4 to 18 fermions held together by a power-law potential in two dimensions

N identical fermions move in the two-dimensional continuum at zero total momentum, with H = Σpᵢ²/2m + Σv(rᵢⱼ) over all pairs and v(r) = r⁶. Units are ħ = m = 1. They have two spin states. Bound the bottom E of the spectrum when these hold 2 + 2, 5 + 4, 6 + 4 or 15 + 3 particles.

Bounds are rounded outwards (lower ones down, upper ones up), with each boson energy in the summary rounded up. Gaps come from the printed numbers.

Pairs. At zero total momentum H is the sum over pairs of ap² + v with a = 2/N (Hall–Post), so an even pair is above that operator's lowest even level, and an odd pair above its lowest odd one. Even pairs outnumber odd ones by at most Σ(column − row) over the Young diagram whose columns are the spin populations.
Stars. H is also half the sum, over each choice of a central particle, of the others moving independently around it in ap² + v with a = 1/(N − 1) (Lévy-Leblond). They must fill its levels by Pauli's rule. Let Fₙ be the sum of the lowest n states; labels such as 1p count the levels within a partial wave. A spin state with n particles then contributes [(N − n)Fₙ + nFₙ₋₁]/2.
Upper bounds come from determinants of oscillator orbitals, the lowest being exp(−r²/2s), filled in the order x, y, xx, xy, …. With Q quanta, their internal kinetic energy is (Q + (N − 1))/2s, and their potential energy is a sum of Talmi integrals Iₖ, the means of v in the densities r²ᵏ exp(−r²/2s). As v is convex in r², any tangent α + λr² lies below it, and that solvable problem bounds E from the same side (envelope theory).

N = 2 + 2. At a = 1/2 the even and odd levels are at least 1.551 and 3.745. The diagram gives 0, so at least 3 of the 6 pairs are odd, and E ≥ 3 × 1.551 + 3 × 3.745 ≥ 15.88. At a = 1/3 the lowest states are at or above 1.144 (1s) and 2.763 (1p ×2), so E ≥ 2 F₂ + 2 F₁ = 2 × 3.907 + 2 × 1.144 ≥ 10.10. The determinant has Q = 2 and ⟨H⟩ = 2.5/s + (11/4)I₀ + (5/2)I₁ + (3/4)I₂. At s = 0.171, I₀, I₁, … ≈ 0.24001, 0.96004, 2.4001, so ⟨H⟩ ≈ 14.6199 + 4.8602 and E ≤ 19.49. The tangent at r = 0.907 has α ≈ −1.1135 and λ ≈ 2.0303, so E ≥ 6α + 5√(8λ) ≥ 13.46.

N = 5 + 4. At a = 2/9 the even and odd levels are at least 0.844 and 2.038. The diagram gives −12, so at least 24 of the 36 pairs are odd, and E ≥ 12 × 0.844 + 24 × 2.038 ≥ 59.04. At a = 1/8 the lowest states are at or above 0.548 (1s), 1.324 (1p ×2) and 2.275 (1d ×2), so E ≥ 2 F₅ + 5 F₄ + 2 F₃ = 2 × 7.746 + 5 × 5.471 + 2 × 3.196 ≥ 49.23. The determinant has Q = 10 and ⟨H⟩ = 9/s + (567/64)I₀ + (333/16)I₁ − (99/32)I₂ + (117/16)I₃ + (135/64)I₄. At s = 0.122, I₀, I₁, … ≈ 0.087161, 0.34864, 0.87161, 1.7432, 3.0506, so ⟨H⟩ ≈ 73.770 + 24.514 and E ≤ 98.29. The tangent at r = 0.885 has α ≈ −0.96093 and λ ≈ 1.8403, so E ≥ 36α + 18√(18λ) ≥ 69.00.

N = 6 + 4. At a = 1/5 the even and odd levels are at least 0.780 and 1.883. The diagram gives −17, so at least 31 of the 45 pairs are odd, and E ≥ 14 × 0.780 + 31 × 1.883 ≥ 69.29. At a = 1/9 the lowest states are at or above 0.502 (1s), 1.212 (1p ×2), 2.082 (1d ×2) and 2.299 (2s), so E ≥ 2 F₆ + 3 F₅ + 3 F₄ + 2 F₃ = 2 × 9.389 + 3 × 7.090 + 3 × 5.008 + 2 × 2.926 ≥ 60.92. The determinant has Q = 12 and ⟨H⟩ = 10.5/s + 10I₀ + (109/4)I₁ − (29/4)I₂ + (51/4)I₃ + (9/4)I₄. At s = 0.118, I₀, I₁, … ≈ 0.0788655, 0.315462, 0.788655, 1.57731, 2.76029, so ⟨H⟩ ≈ 88.983 + 29.989 and E ≤ 118.98. The tangent at r = 0.88 has α ≈ −0.92881 and λ ≈ 1.7991, so E ≥ 45α + 21√(20λ) ≥ 84.17.

N = 15 + 3. At a = 1/9 the even and odd levels are at least 0.502 and 1.212. The diagram gives −105, so at least 129 of the 153 pairs are odd, and E ≥ 24 × 0.502 + 129 × 1.212 ≥ 168.3. At a = 1/17 the lowest states are at or above 0.311 (1s), 0.752 (1p ×2), 1.292 (1d ×2), 1.426 (2s), 1.917 (1f ×2), 2.155 (2p ×2), 2.616 (1g ×2), 2.940 (2d ×2) and 3.041 (3s), so E ≥ 1.5 F₁₅ + 7.5 F₁₄ + 7.5 F₃ + 1.5 F₂ = 1.5 × 28.122 + 7.5 × 25.081 + 7.5 × 1.815 + 1.5 × 1.063 ≥ 245.4. The determinant has Q = 42 and ⟨H⟩ ≈ 29.5/s + (2.0952×10⁵) s³. At s = 0.0828, ⟨H⟩ ≈ 356.28 + 118.94 and E ≤ 475.3. The tangent at r = 0.905 has α ≈ −1.0988 and λ ≈ 2.0124, so E ≥ 153α + 59√(36λ) ≥ 334.0.

Summary. The first bound puts every pair in the even level. The gap is between the best lower bound and the upper one, relative to the trial state's kinetic energy.
N | no Pauli rule | parity | stars | envelope | upper bound | gap
2 + 2 | 9.30 | 15.88 | 10.10 | 13.46 | 19.49 | 25% (parity)
5 + 4 | 30.38 | 59.04 | 49.23 | 69.00 | 98.29 | 40% (envelope)
6 + 4 | 35.10 | 69.29 | 60.92 | 84.17 | 118.98 | 39% (envelope)
15 + 3 | 76.8 | 168.3 | 245.4 | 334.0 | 475.3 | 40% (envelope)
Subtracting the energy of a Gaussian state of as many bosons proves that antisymmetry costs at least 15.88 − 9.80 = 6.08 for N = 4, 69.00 − 32.01 = 36.99 for N = 9, 84.17 − 36.97 = 47.20 for N = 10 and 334.0 − 80.9 = 253.1 for N = 18.